Low levels of a power plus a logarithm, bounded by tangent power laws

In the continuum in three dimensions, H = −∇² + V(r) (ħ = 1, mass ½), with V(r) = r² + 4 ln r. A level (n,ℓ) has n radial nodes and angular momentum ℓ. Bound (0,0), (0,1), (1,0), (0,2), (1,1), (2,0), (1,2), (1,3) and (3,0), with errors relative to each level's kinetic energy.

Bounds are rounded outwards (lower ones down, upper ones up). Errors and gaps come from the printed numbers.

Here V′ = 4/r + 2r is positive, and V″ = 2 − 4/r². If V is a convex function of h(r), each tangent c + a h lies below V and bounds every level from below, by min–max. Concavity gives upper bounds. Any contact radius t is valid. The tables round the best t, and give the tangent's a and c, the level in the potential a h, and the bound that results. Errors are measured from the middle of the node count's intervals, in the last table.

For h = −1/r, rV″ + 2V′ = 4/r + 6r is positive, so V is convex in h. Then a = 4t + 2t³ and c = 4 + 3t² + 4 ln(t). The Coulomb levels give E ≥ c − 0.25a²/N², with N = n + ℓ + 1. This is best where t³V′ = 4t² + 2t⁴ equals 2N².
level | N | t | a | c | level of a h | lower | error
(0,0) | 1 | 0.64 | 3.084 | 3.444 | −2.378 | 1.06 | 46%
(0,1) | 2 | 1.11 | 7.175 | 8.114 | −3.218 | 4.89 | 30%
(1,0) | 2 | 1.11 | 7.175 | 8.114 | −3.218 | 4.89 | 71%
(0,2) | 3 | 1.47 | 12.233 | 12.024 | −4.157 | 7.86 | 23%
(1,1) | 3 | 1.47 | 12.233 | 12.024 | −4.157 | 7.86 | 56%
(2,0) | 3 | 1.47 | 12.233 | 12.024 | −4.157 | 7.86 | 79%
(1,2) | 4 | 1.77 | 18.17 | 15.683 | −5.159 | 10.52 | 47%
(1,3) | 5 | 2 | 24.00 | 18.773 | −5.760 | 13.01 | 40%
(3,0) | 4 | 1.77 | 18.17 | 15.683 | −5.159 | 10.52 | 84%

For h = r², rV″ − V′ = −8/r is negative, so V is concave in h. Then a = 2/t² + 1 and c = 4 ln(t) − 2. The oscillator gives E ≤ c + M√a, with M = 4n + 2ℓ + 3. This is best where t³V′ = 4t² + 2t⁴ equals 0.5M².
level | M | t | a | c | level of a h | upper | error
(0,0) | 3 | 0.9 | 3.469 | −2.421 | 5.588 | 3.17 | 28%
(0,1) | 5 | 1.3 | 2.1834 | −0.951 | 7.388 | 6.44 | 12%
(1,0) | 7 | 1.62 | 1.762 | −0.070 | 9.292 | 9.23 | 23%
(0,2) | 7 | 1.62 | 1.762 | −0.070 | 9.292 | 9.23 | 7.0%
(1,1) | 9 | 1.9 | 1.5540 | 0.567 | 11.219 | 11.79 | 14%
(2,0) | 11 | 2.1 | 1.4535 | 0.968 | 13.262 | 14.23 | 18%
(1,2) | 11 | 2.1 | 1.4535 | 0.968 | 13.262 | 14.23 | 9.8%
(1,3) | 13 | 2.4 | 1.3472 | 1.502 | 15.089 | 16.60 | 7.2%
(3,0) | 15 | 2.6 | 1.29586 | 1.822 | 17.075 | 18.90 | 14%

For h = ln r, rV″ + V′ = 4r is positive, so V is convex in h. Then a = 4 + 2t² and c = t² − 2t² ln(t). By scaling, E ≥ c + a[ε − ½ ln a], where ε is a node-count bound for −∇² + ln r.
level | ε | t | a | c | level of a h | lower | error
(0,0) | 1.0443 | 0.76 | 5.155 | 0.895 | 1.156 | 2.05 | 11%
(0,1) | 1.6411 | 1.2 | 6.880 | 0.915 | 4.656 | 5.57 | 11%
(1,0) | 1.8474 | 1.38 | 7.8088 | 0.678 | 6.401 | 7.07 | 23%
(0,2) | 2.0133 | 1.54 | 8.743 | 0.324 | 8.124 | 8.44 | 10%
(1,1) | 2.1509 | 1.68 | 9.6448 | −0.106 | 9.815 | 9.70 | 23%
(2,0) | 2.2896 | 1.83 | 10.698 | −0.699 | 11.817 | 11.11 | 30%
(1,2) | 2.3874 | 1.94 | 11.527 | −1.225 | 13.430 | 12.20 | 21%
(1,3) | 2.5797 | 2.2 | 13.680 | −2.792 | 17.397 | 14.60 | 19%
(3,0) | 2.5957 | 2.2 | 13.680 | −2.792 | 17.616 | 14.82 | 34%

A validated node count gives the true levels. They are shown with the gap between the best bounds above, the uncertified kinetic energy and mean radius, and the local power 1 + rV″/V′ there:
level | E between | envelope gap | ⟨T⟩ | ⟨r⟩ | power
(0,0) | 2.367 and 2.368 | 40% | 2.82 | 0.821 | 0.50
(0,1) | 5.982 and 5.983 | 24% | 3.70 | 1.23 | 0.86
(1,0) | 8.154 and 8.155 | 47% | 4.62 | 1.48 | 1.05
(0,2) | 8.906 and 8.907 | 17% | 4.65 | 1.56 | 1.10
(1,1) | 10.978 and 10.979 | 37% | 5.61 | 1.75 | 1.21
(2,0) | 13.070 and 13.071 | 47% | 6.57 | 1.95 | 1.31
(1,2) | 13.584 and 13.585 | 31% | 6.59 | 2.00 | 1.33
(1,3) | 16.057 and 16.058 | 26% | 7.58 | 2.23 | 1.43
(3,0) | 17.691 and 17.692 | 48% | 8.55 | 2.33 | 1.46

Of the eight steps between these levels in order of energy, the envelopes prove (0,0) < (0,1), (0,1) < (1,0), (0,2) < (1,1) and (1,2) < (1,3). Convexity in −1/r itself (Baumgartner–Grosse–Martin) puts (1,0) above (0,1), (1,1) above (0,2) and (2,0) above (1,1), in fact by 2.2, 2.1 and 2.1. Concavity in r² puts (1,0) below (0,2) and (2,0) below (1,2), in fact by 0.75 and 0.51.